A moment hierarchy for spins 3/2 on a 25-site fragment of the triangular lattice

All 25 sites have spin s = 3/2. H = Σ J Sᵢ·Sⱼ over 42 bonds:
J = 1 on the path 6–7–…–11, the path 15–16–…–20, 1–2, 1–4, 2–4, 3–6, 3–7, 4–8, 4–9, 5–10, 5–11, 7–12, 8–12, 8–13, 9–13, 9–14, 10–14, 12–13, 12–16, 12–17, 13–14, 13–17, 13–18, 14–18, 14–19, 15–21, 16–21, 17–22, 18–22, 19–23, 20–23, 22–24, 22–25, 24–25
It has 1.1×10¹⁵ states and 768 site symmetries. Enclose its ground-state energy E₀.

Bounds are rounded outwards (lower ones down, upper ones up). Gaps and percentages come from the printed bounds.

Luttinger–Tisza. As a matrix, J + diag(μ) ⪰ 0 for μ = 1 on {1,2,3,5,6,11,15,20,21,23,24,25}, 2.5 on {4,7,10,16,19,22}, 2 on {8,9,12,14,17,18} and 4.5 on {13}. Then H + ½Σ μSᵢ² is a sum of squares, and E₀ ≥ −½Σ μ s(s+1) = −½(12×1×3.75 + 6×2.5×3.75 + 6×2×3.75 + 4.5×3.75) ≥ −81.563. With s² instead, unentangled states have ⟨H⟩ ≥ −48.938.

Or split H into solvable pieces and their symmetry images, and add up the minima. S(A) sums the spins on the sites A:
  S₁₃·S(8,9,12,14,17,18) ≥ −(3/2)×(9 + 1) = −15
  0.5 S(1,2,4)² ≥ 0.5×(1/2)×(3/2) = 0.375; likewise S(3,6,7)², S(5,10,11)², S(15,16,21)², S(19,20,23)² and S(22,24,25)²
  0.5 S(4,8,9)² ≥ 0.5×(1/2)×(3/2) = 0.375; likewise S(7,8,12)², S(9,10,14)², S(12,16,17)², S(14,18,19)² and S(17,18,22)²
Subtract the squares' s(s+1) terms, 18×3.75 = 67.5. So E₀ ≥ −15 + 6×0.375 + 6×0.375 − 67.5 = −78. Luttinger–Tisza's optimum would make S₁₃·S(8,9,12,14,17,18) ≈ −16.9, below its minimum.

Matrix-product states of spin 3/2 keeping 10, 30, 100 and 300 multiplets (31 s) certify E₀ ≤ −62.081, −63.187, −63.441 and −63.470. From below, minimize ⟨H⟩ over moments that obey ⟨O†O⟩ ≥ 0 for O in a growing span of operators, and two commutator conditions that any ground state meets. Quadratics are Sᵢ·Sⱼ, Sᵢ×Sⱼ and the symmetric traceless tensors SᵢᵃSⱼᵇ (also with i = j). Gaps are relative to the best trial energy, −63.470:
  the identity and the 25 spins, which is Luttinger–Tisza with the best μ (23 moments, <0.1 s): E₀ ≥ −81.563, gap 29%
  + quadratics on the 42 bonds (251 moments, 0.2 s): E₀ ≥ −66.190, gap 4.3%
  + quadratics on 99 pairs within distance 2 (707 moments, 1 s): E₀ ≥ −65.503, gap 3.2%
  + quadratics on all 300 pairs (1548 moments, 10 s): E₀ ≥ −65.248, gap 2.8%
  + ⟨[H, Sᵢ·Sⱼ×Sₖ]⟩ = 0 (1548 moments, 7 s): E₀ ≥ −65.094, gap 2.6%
  + ⟨[O†, [H, O]]⟩ ≥ 0 (1548 moments, 17 s): E₀ ≥ −64.915, gap 2.3%
  + Sᵢ(Sⱼ·Sₖ) and Sᵢ·Sⱼ×Sₖ on connected sites (4469 moments, 67 s): E₀ ≥ −64.046, gap 0.91%
So −2.5619 ≤ E₀/25 ≤ −2.5388. Entanglement gains at least −48.938 + 63.47 = 14.532, and the enclosure's width, 0.576, is 4.0% of that.

The quadratics gain 16.315 in reaching −65.248. That bound falls to −67.002 (11% of the gain lost) without Sᵢ·Sⱼ, falls to −76.317 (68% of the gain lost) without Sᵢ×Sⱼ and falls to −65.283 (under 1% of the gain lost) without the tensors.

Uncertified mean ⟨Sᵢ·Sⱼ⟩ in the last relaxation (trial state in brackets), for 144 of the 300 pairs:
  distance 1: −2.56 (−2.75) on 6 pairs like 1–2, −1.20 (−1.09) on 12 pairs like 1–4, −1.88 (−1.77) on 12 pairs like 4–8, −0.28 (−0.50) on 6 pairs like 8–9, −1.68 (−1.60) on 6 pairs like 8–13
  distance 2: 0.56 (0.47) on 24 pairs like 1–8, 1.52 (1.60) on 6 pairs like 4–7
  distance 3: −0.58 (−0.54) on 24 pairs like 1–7
  distance 4: 0.22 (0.17) on 24 pairs like 1–3
  distance 5: 0.20 (0.16) on 24 pairs like 1–15
The pieces' gap of 23% arises as the trial state's unrounded correlations give S₁₃·S(8,9,12,14,17,18) ≈ −9.6 against −15, 0.5 S(1,2,4)² ≈ 0.68 against 0.375 and 0.5 S(4,8,9)² ≈ 1.6 against 0.375.

With ⟨H⟩ at most the trial energy, quadratics and commutators certify that in any ground state ⟨Sᵢ·Sⱼ⟩, averaged over the 6 pairs like 8–9, is in [−1.72, 1.34], which leaves its sign open. Likewise S(S+1) ≤ 60.2, so the total spin is at most 13/2.